Two qubits with XY exchange, and two modes with transverse and longitudinal coupling

With Pauli matrices X, Y, Z and untruncated oscillators a and b, in units of a's quantum,
H = 0.5(Z₁ + Z₂) + X₁X₂ + Y₁Y₂ + a†a + 2b†b + 0.6X₂(a + a†) + 0.4(Z₁ + Z₂)(b + b†).
Bound the ground energy E from below, by sums of squares and by constraints on the ground state's moments.

Bounds are rounded outwards (lower ones down, upper ones up). Gaps and percentages come from the printed numbers, unless stated otherwise.

H is real and commutes with Z₁Z₂(−1)^(a†a). A Ritz state with up to 8 quanta gives E ≤ −2.15915263, which is S ≈ 0.159 below the uncoupled level at −2.000. Dropping the squares A†A with A = 0.6X₂ + a and 2A†A with A = 0.2(Z₁ + Z₂) + b leaves −0.52 + 0.5(Z₁ + Z₂) + X₁X₂ + Y₁Y₂ − 0.16Z₁Z₂, so E ≥ −2.3600, a gap of 1.3 S.

Any other squares A†A may be dropped too, if what remains acts on the qubits alone. Letting A combine a, a†, b, b† and qubit operators of the same symmetry gives −2.1840, closing 88% of that gap. Further terms in A, the best pair first, with the runners-up in brackets:
Z₁Z₂a and Z₁Z₂a†: −2.1721, 94% closed (in their place, the pair with Y₁Y₂a would reach about −2.1723 and that with iY₂b −2.1739).
iY₂b and iY₂b†: −2.1629, 98% closed (in their place, the pair with Z₁X₂b would reach about −2.1629 and that with iY₁b −2.1639).
Z₁X₂b and Z₁X₂b†: −2.1614, 99% closed (in their place, the pair with iZ₁Y₂b would reach about −2.1616 and that with iY₁b −2.1618).
X₂b and X₂b†: −2.1604, 99% closed (in their place, the pair with iZ₁Y₂b would reach about −2.1604 and that with X₁b −2.1604).

Pruned and rounded, such a certificate is H = R + Σ Qᵢⱼvᵢ†vⱼ, with Q positive semidefinite and given by its lower triangle:
v = (X₂, iY₂, Z₁X₂, iZ₁Y₂, a, a†, iY₂b, iY₂b†, Z₁Z₂a, Z₁Z₂a†),
Q = [0.69; −0.196, 0.076; 0.106, −0.046, 0.033; −0.472, 0.128, −0.07, 0.335; 0.581, −0.137, 0.051, −0.373, 0.732; 0.099, −0.035, 0.022, −0.069, 0.055, 0.02; −0.343, −0.018, 0.009, 0.363, −0.008, −0.054, 1.993; −0.057, 0.018, −0.009, 0.037, −0.054, −0.008, 0, 0.007; 0.211, −0.108, 0.08, −0.143, 0.017, 0.055, −0.008, −0.018, 0.229; −0.093, 0.035, −0.022, 0.063, −0.055, −0.017, 0.018, 0.008, −0.055, 0.019].
Expanding reproduces H's terms with oscillators, for example:
X₂a: 0.581 + 0.099 − 0.143 + 0.063 = 0.6
Z₁b: 0.363 + 0.037 = 0.4
Z₂b: 0.343 + 0.057 = 0.4
a†a: 0.732 + 0.02 + 0.229 + 0.019 = 1
b†b: 1.993 + 0.007 = 2
b: −0.018 + 0.018 = 0
iY₂a: 0.137 − 0.035 − 0.08 − 0.022 = 0
Z₁X₂a: −0.108 + 0.035 + 0.051 + 0.022 = 0
iZ₁Y₂a: −0.211 − 0.093 + 0.373 − 0.069 = 0
Z₁Z₂b: −0.009 + 0.009 = 0
What remains is R = −1.18 + 0.032(Z₁ − Z₂) + X₁X₂ + Y₁Y₂ − 1.002Z₁Z₂, whose lowest eigenvalue gives E ≥ −2.182. This short version closes 89% of the first gap.

Allowing every A that is linear in the oscillators is the same as minimizing ⟨H⟩ over moments of degree 2 with all ⟨A†A⟩ ≥ 0, and gives −2.15954. An eigenstate also has ⟨[H, O]⟩ = 0, which that optimum violates. Of the most violated cases, these four gain most, with shares from unrounded bounds:
[H, Z₁a²] = −1.2Z₁X₂a − 2Z₁a² + 2i(X₁Y₂a² − Y₁X₂a²) has the mean −0.048. Imposed alone, it closes 21% of what is left.
[H, X₁Z₂a] = −0.6iX₁Y₂ − 2iY₂a − X₁Z₂a + iY₁Z₂a − 1.2i(X₁Y₂a² + X₁Y₂a†a) + 0.8i(Y₁Z₂ab + Y₁Z₂b†a) has the mean 0.012. Imposed alone, it closes 7.8% of what is left.
[H, Z₁X₂a] = −0.6Z₁ − 2iY₁a − Z₁X₂a + iZ₁Y₂a + 0.8i(Z₁Y₂ab + Z₁Y₂b†a) has the mean 0.0098. Imposed alone, it closes 7.2% of what is left.
[H, iY₁a] = −0.6iY₁X₂ + X₁a − iY₁a − 2Z₁X₂a + 0.8(X₁ab + X₁b†a) has the mean 0.012. Imposed alone, it closes 7.1% of what is left.
A ground state has ⟨O†[H, O]⟩ ≥ 0 as well, since O cannot lower its energy. The cases that limit the fourth moments are
O = a²: ⟨1.2X₂a†²a + 2a†²a²⟩ ≤ 0.
O = ab: ⟨0.4(Z₁a†b†a + Z₂a†b†a) + 0.6X₂a†b†b + 3a†b†ab⟩ ≤ 0.
O = b²: ⟨0.8(Z₁b†²b + Z₂b†²b) + 4b†²b²⟩ ≤ 0.

In the table O runs over the products whose commutator fits the degree, and ⟨Oᵢ†[H, Oⱼ]⟩ is a positive matrix.
constraints | moments | lower bound | gap/S | time
degree 2: squares | 65 | −2.15954 | 0.0024 | 10 ms
and [H, O] | 65 | −2.15930 | 9.3e-4 | 10 ms
and O†[H, O] | 65 | −2.15930 | 9.3e-4 | 30 ms
degree 4: squares alone | 291 | −2.15954 | 0.0024 | 0.2 s
and O†[H, O] for O = a², ab, b² | 291 | −2.1591560 | 2.1e-5 | 0.2 s
and [H, O] | 291 | −2.1591539 | 8.0e-6 | 0.3 s
and O†[H, O] | 291 | −2.15915265* | 1.3e-7 | 0.8 s
*Proved, but the solver was too inaccurate to tell whether these constraints give more.
Squares of degree 4 alone gain nothing, as their quartic terms cannot cancel. The solver's residuals are bounded with the ground state's ‖aᵏψ‖ ≤ 0.6ᵏ and ‖bᵏψ‖ ≤ 0.4ᵏ, which follow from taking those powers for O. Maximizing ⟨H⟩ under the last row's constraints gives E ≤ −2.1591526 with no trial state.

With ⟨H⟩ held below the Ritz bound, the sixth row encloses these moments of the equal mixture of ground states:
moment | first row's optimum (uncertified) | proved
⟨Z₁⟩ | −0.079 | [−0.0795, −0.0794]
⟨Z₂⟩ | −0.021 | [−0.0214, −0.0213]
⟨X₁X₂⟩ | −0.977 | [−0.9769, −0.9768]
⟨Y₁Y₂⟩ | −0.867 | [−0.8680, −0.8679]
⟨X₂a⟩ | −0.294 | [−0.2920, −0.2919]
⟨Z₁b⟩ | −0.021 | [−0.0210, −0.0209]
⟨Z₂b⟩ | −0.011 | [−0.0104, −0.0103]
⟨a²⟩ | 0.176 | [0.1751, 0.1752]
⟨a†a⟩ | 0.106 | [0.1045, 0.1046]